Zero-point energy of singlet HGeI with the exact kinetic energy

In singlet HGeI, let ρ₁ and ρ₂ be the vectors from the central Ge to H and I, in units of 1.601 and 2.576 Å, and θ the angle between them. Put uᵢ = 1/|ρᵢ|, zᵢ = 1 − uᵢ and d = cos θ + 0.053. With the commonest isotopes and the centre of mass removed, in cm⁻¹,

H = −6.526∇₁² − 0.02002∇₂² − (0.2983∇₁ + 0.1854∇₂)² + V₁ + V₂ + (6.526u₁² + 0.02002u₂²)(2540d² + 1210d³) + W,
V₁ = 134000z₁² − 27000z₁³ + 10000z₁⁶,
V₂ = 241000z₂² − 571000z₂³ + 1×10⁸ z₂⁶,
W = 1000z₁z₂ + 4700z₁u₁d − 11000z₂u₁d.

The potential was fitted to B3LYP/def2-TZVPP gradients near equilibrium, except for the sixth powers, which were added to keep each Vᵢ above most of its quadratic term. The rounded numbers define H. Bound the lowest of its levels E₀ ≤ E₁ ≤ … with zero angular momentum. All claims are about this model, not about experiment.

Bounds, including any figure marked "at least", are rounded outwards (lower ones down, upper ones up), and the coefficients of inequalities in the safe direction. Gaps and percentages come from the printed bounds.

Three steps lead to a solvable operator below H. The term with the sum of gradients is the central Ge atom's kinetic energy, which is nonnegative and is dropped. By Sturm's theorem V₁ ≥ 116000z₁² and V₂ ≥ 192000z₂². And completing squares, 1000z₁z₂ ≥ −104z₁² − 2410z₂², 4700z₁u₁d ≥ −4840z₁² − 175·6.526u₁²d² and −11000z₂u₁d ≥ −26500z₂² − 175·6.526u₁²d²; the bend on the other bond is lowered by the same 350d², to match.

At zero angular momentum ψ depends only on the lengths ρᵢ and on c = cos θ, and on ρ₁ρ₂ψ each −∇ᵢ² acts as −∂²/∂ρᵢ² + uᵢ²L², with L² = −∂_c(1 − c²)∂_c. What is left therefore separates, since both bonds see the same angular operator L² + 2190d² + 1210d³. Its lowest levels λ are at least 45.75 and 136.91, as found in Legendre polynomials with the potential among high degrees replaced by its minimum.

Each bond is then a Kratzer problem k(−∂²/∂ρ² + λu²) + Dz², with levels D(1 − g/n²) for g = D/k and n = v + ½ + √(g + λ + ¼), v = 0, 1, …. For Ge–H, k = 6.526 and D = 116000 − 104 − 4840 = 111056, so g ≈ 17017.5 and the lowest has n − √g ≈ 0.676192 and an energy of at least 1142.42. For Ge–I, k = 0.02002 and D = 192000 − 2410 − 26500 = 163090, so g ≈ 8146350 and the lowest has n − √g ≈ 0.508058 and an energy of at least 58.04. Adding the two bonds' energies at the same λ, for quanta (v₁, v₂, angular), gives E₀ ≥ 1200.46 from (0, 0, 0), E₁ ≥ 1314.62 from (0, 1, 0), E₂ ≥ 1428.66 from (0, 2, 0) and E₃ ≥ 1542.58 from (0, 3, 0) (100 ms).

That bound on E₀ is 171.1 under the best upper bound below, or 12% of E₀. In the best trial state below (uncertified), the central atom's kinetic energy accounts for 44.2 of it, the lowered stretching curves for 73.5 and the cross terms for 45.4; the other 8 is gained by relaxing the state.

Temple's inequality needs a bound on E₁ above E₀ ≈ 1371.5, and 1314.62 is below it. Call the separable operator H₀. The levels of H₀ + t(H − H₀) rise with t, so a lower bound at one t holds at all larger t, and for H. If at some t a level's Ritz value is under the known bound on the next, Lehmann's method bounds that level and all lower ones from below. Starting from the separable state (0, 3, 0), with 520 functions (29 s):

t | known | Ritz value of the level beneath, at this t | new bounds
0.24 | E₃ ≥ 1542.58 | 1529.0 | E₂ ≥ 1528.9
0.7 | E₂ ≥ 1528.9 | 1516.1 | E₁ ≥ 1516.1

Now take ρ₁^142.5 exp(−142ρ₁) ρ₂^2106.8 exp(−2105ρ₂) (1 − cos θ)^26(1 + cos θ)^24 times a polynomial in ρ₁, ρ₂ and cos θ. All integrals are rational multiples of its norm (4.3 s). The Ritz energy ε is an upper bound, and with E₁ ≥ 1516.1 and the variance σ², Temple's lower bound is ε − σ²/(1516.1 − ε), provided that the denominator is positive.

degree | functions | ε | σ² | Temple's bound | gap/E₀
0 | 1 | 1382 | 7055 | 1329 | 3.9%
2 | 10 | 1372.3 | 1342 | 1362.9 | 0.69%
4 | 35 | 1371.57 | 92.37 | 1370.92 | 0.047%
6 | 84 | 1371.534 | 11.84 | 1371.451 | 0.0061%
8 | 165 | 1371.531 | 1.535 | 1371.519 | 0.00087%
10 | 286 | 1371.5303 | 0.2419 | 1371.5285 | 0.00013%

So 1371.5285 ≤ E₀ ≤ 1371.5303 for singlet HGeI. The harmonic frequencies of this H are 1883.6, 662.9 and 227.6, and half their sum, 1387.05, is too high by at least 15. The best state has ⟨z₁⟩ = 0.0106, ⟨z₂⟩ = 0.00111 and ⟨d⟩ = −0.0086, uncertified.

Gaps and ratios use the printed bounds unless stated. Intermediate decimals and uncertified values are each rounded from full precision, but the half sum and the gain from relaxing use the printed ones. The final lower bound is the row of degree 10.